The saturation field of the spin-(½, 3/2) XXZ chain

Each cell n ∈ ℤ has spins aₙ and bₙ of lengths ½ and 3/2 (ħ = 1), and

H = H₀ − h Sᶻ_total, with H₀ = Σₙ [aˣₙbˣₙ + aʸₙbʸₙ + bˣₙaˣₙ₊₁ + bʸₙaʸₙ₊₁ − 0.5 (aᶻₙbᶻₙ + bᶻₙaᶻₙ₊₁)].

Bracket h_sat, the least h at which the polarized state is a ground state.

Bounds are rounded outwards (lower ones down, upper ones up), but values after ≈ are rounded to the nearest.

The polarized state has ⟨H₀⟩ = −0.75 per cell. A magnon (one spin lowered by a step) of momentum k costs an eigenvalue of h + T, where the Hermitian matrix T has

T_aa = 1.5, T_bb = 0.5, T_ab = 0.5√3 (1 + e^(−ik)).

With u = cos k, det(h + T) = h² + 2h − 1.5u − 0.75. This is h² + 2h − 2.25 at k = 0 and (h + 0.5)(h + 1.5) at k = π. Over all k, the largest root in h occurs at k = 0. Below it a magnon lowers the energy, so h_sat ≥ h₁ = (−2 + √13)/2 ≈ 0.802776.

For each spin let ν = s − Sᶻ and β = S⁺/√(2s). Then, summing the quadratic form over sites, H = const + β†(h + T)β + V, with

V = Σₙ [−0.5 [ν(aₙ)ν(bₙ) + ν(bₙ)ν(aₙ₊₁)] + (h + 0.5) ν(bₙ)(ν(bₙ) − 1)/3].

Magnons attract through ν(aₙ)ν(bₙ) and ν(bₙ)ν(aₙ₊₁), so h₁ might not suffice.

From above, H is the sum of the translates of

K = aˣ₁bˣ₁ + aʸ₁bʸ₁ + bˣ₁aˣ₂ + bʸ₁aʸ₂ − (1/2) (aᶻ₁bᶻ₁ + bᶻ₁aᶻ₂) − h[(1/2) (aᶻ₁ + aᶻ₂) + bᶻ₁],

whose polarized state lies below all its states with 1, 2, 3 and 4 magnons beyond h ≈ 0.80278, 0.590, 0.381 and 0.188 respectively (no larger number needs more than the highest of these), so h_sat ≤ 0.80278.

So 0.80277 ≤ h_sat ≤ 0.80278, which is within 0.00001 of h₁.